Casimir bounds for a Heisenberg magnet in a field on an open chain of seven sites

Site i has spin sᵢ and spin vector Sᵢ (ħ = 1). Enclose the lowest eigenvalue E₀ of
  (a) H = 2S₁·S₂ + S₂·S₃ + 2S₃·S₄ + 2S₄·S₅ + S₅·S₆ + 2S₆·S₇ − (1/2)Σᵢ Sᵢᶻ, with all spins 1/2
  (b) H = S₁·S₂ − S₂·S₃ − S₃·S₄ − S₄·S₅ − S₅·S₆ + S₆·S₇ − (1/2)Σᵢ Sᵢᶻ, with all spins 3/2

(a) Giving each term its own lowest eigenvalue, E₀ ≥ −37/4. Larger blocks can do better, and the addition of angular momenta solves some of them.

If the spins of two groups of sites add up to p ≥ q, the scalar product of their spin vectors is at least −q(p + 1). Two groups of sites whose spins add up to p and q have, at total spin S, a scalar product of at least [S(S+1) − p(p+1) − q(q+1)]/2. When a block's field μ equals one of its allowed values of S, S(S+1)/2 − μS is least there. Allowing single bonds to take shares of the field, write H as the sum of the left sides in
  (1/2)(−S₇ᶻ) ≥ −1/4
  (3/2)S₁·S₂ ≥ −(3/2)·(1/2)·(3/2) = −9/8
  (1/2)[S₁·S₂ − (S₁ + S₂)ᶻ] ≥ (1/2)[(2 − 2·(3/4))/2 − 1] = −3/8
  S₂·S₃ ≥ −(1/2)·(3/2) = −3/4
  (3/2)S₃·S₄ ≥ −9/8
  (1/2)[S₃·S₄ − (S₃ + S₄)ᶻ] ≥ −3/8
  2S₄·S₅ ≥ −2·(1/2)·(3/2) = −3/2
  (1/2)S₅·S₆ ≥ −(1/2)·(1/2)·(3/2) = −3/8
  (1/2)[S₅·S₆ − (S₅ + S₆)ᶻ] ≥ −3/8
  2S₆·S₇ ≥ −3/2
The shared terms add up: 3/2 + 1/2 = 2 for S₁·S₂, S₃·S₄; 1/2 + 1/2 = 1 for S₅·S₆. So E₀ ≥ −31/4 = −7.75.

Allowing stars (a site with some of its neighbours), write H as the sum of the left sides in
  (1/2)S₁·S₂ ≥ −3/8
  (1/2)[S₁·S₂ − (S₁ + S₂)ᶻ] ≥ −3/8
  (1/2)S₆·S₇ ≥ −3/8
  (1/2)[S₆·S₇ − (S₆ + S₇)ᶻ] ≥ −3/8
  S₂·(S₁ + S₃) ≥ −(1/2)·2 = −1
  (5/3)S₄·(S₃ + S₅) ≥ −(5/3)·(1/2)·2 = −5/3
  (1/3)[S₄·(S₃ + S₅) − (3/2)(S₃ + S₄ + S₅)ᶻ] ≥ (1/3)[(15/4 − 3/4 − 2)/2 − 9/4] = −7/12
  S₆·(S₅ + S₇) ≥ −1
Here 1/2 + 1/2 + 1 = 2 for S₁·S₂, S₆·S₇; 5/3 + 1/3 = 2 for S₃·S₄, S₄·S₅; −(1/3)·(3/2) = −1/2 for S₄ᶻ, S₃ᶻ, S₅ᶻ. So E₀ ≥ −23/4 = −5.75.

For an upper bound, take the state with
  S₃ + S₅ (spin 1) and S₄ coupled to spin 1/2 up, with scalar product −1 and ⟨S₃ᶻ⟩ = ⟨S₅ᶻ⟩ = 1/3, ⟨S₄ᶻ⟩ = −1/6
  the singlets S₁·S₂ = S₆·S₇ = −3/4
In a group of sites at its largest spin p, Sᵢ acts as sᵢ/p times the group's spin, and an inner bond gives sᵢsⱼ. The moments follow from a rule: if spins p and q are coupled to total spin S with Sᶻ = S, the first has the mean z component [S(S+1) + p(p+1) − q(q+1)]/(2S + 2). A bond between separate factors of the state gives ⟨Sᵢᶻ⟩⟨Sⱼᶻ⟩. This gives ⟨H⟩ = 2·(−3/4) + 2·(−1/2) + 2·(−1/2) + 2·(−3/4) − (1/2)·(1/2) = −21/4 = −5.25.

Hence −5.75 ≤ E₀ ≤ −5.25, a gap of 9.5% of the trial energy's depth below the spectrum's mean (at 0). Numerically (uncertified) E₀ ≈ −5.4051, so the lower bound has 69% of the slack.

(b) Term by term, E₀ ≥ −87/4.

Allowing single bonds to take shares of the field, write H as the sum of the left sides in
  −S₂·S₃ ≥ −9/4
  (7/6)(−S₃·S₄) ≥ −21/8
  −S₄·S₅ ≥ −9/4
  −S₅·S₆ ≥ −9/4
  (1/2)(−S₅ᶻ) ≥ −3/4
  (1/2)S₁·S₂ ≥ −(1/2)·(3/2)·(5/2) = −15/8
  (1/2)[S₁·S₂ − (S₁ + S₂)ᶻ] ≥ (1/2)[(2 − 2·(15/4))/2 − 1] = −15/8
  (1/6)[S₃·S₄ − 3(S₃ + S₄)ᶻ] ≥ (1/6)[(12 − 2·(15/4))/2 − 9] = −9/8
  (1/2)S₆·S₇ ≥ −15/8
  (1/2)[S₆·S₇ − (S₆ + S₇)ᶻ] ≥ −15/8
Here −7/6 + 1/6 = −1 for S₃·S₄; 1/2 + 1/2 = 1 for S₁·S₂, S₆·S₇; −(1/6)·3 = −1/2 for S₃ᶻ, S₄ᶻ. So E₀ ≥ −75/4 = −18.75. Allowing stars gains nothing.

For an upper bound, take the state with
  S₁ and S₂ + S₃ + S₄ (spin 9/2) coupled to spin 3 up, with scalar product −33/4 and ⟨S₁ᶻ⟩ = −9/8, ⟨S₂ᶻ⟩ = ⟨S₃ᶻ⟩ = ⟨S₄ᶻ⟩ = 11/8
  S₅ + S₆ (spin 3) and S₇ coupled to spin 3/2 up, with scalar product −6 and ⟨S₅ᶻ⟩ = ⟨S₆ᶻ⟩ = 6/5, ⟨S₇ᶻ⟩ = −9/10
This gives ⟨H⟩ = −11/4 − 9/4 − 9/4 − (11/8)·(6/5) − 9/4 − 3 − (1/2)·(9/2) = −82/5 = −16.4.

Hence −18.75 ≤ E₀ ≤ −16.4, a gap of 14% of the trial energy's depth below the spectrum's mean (at 0).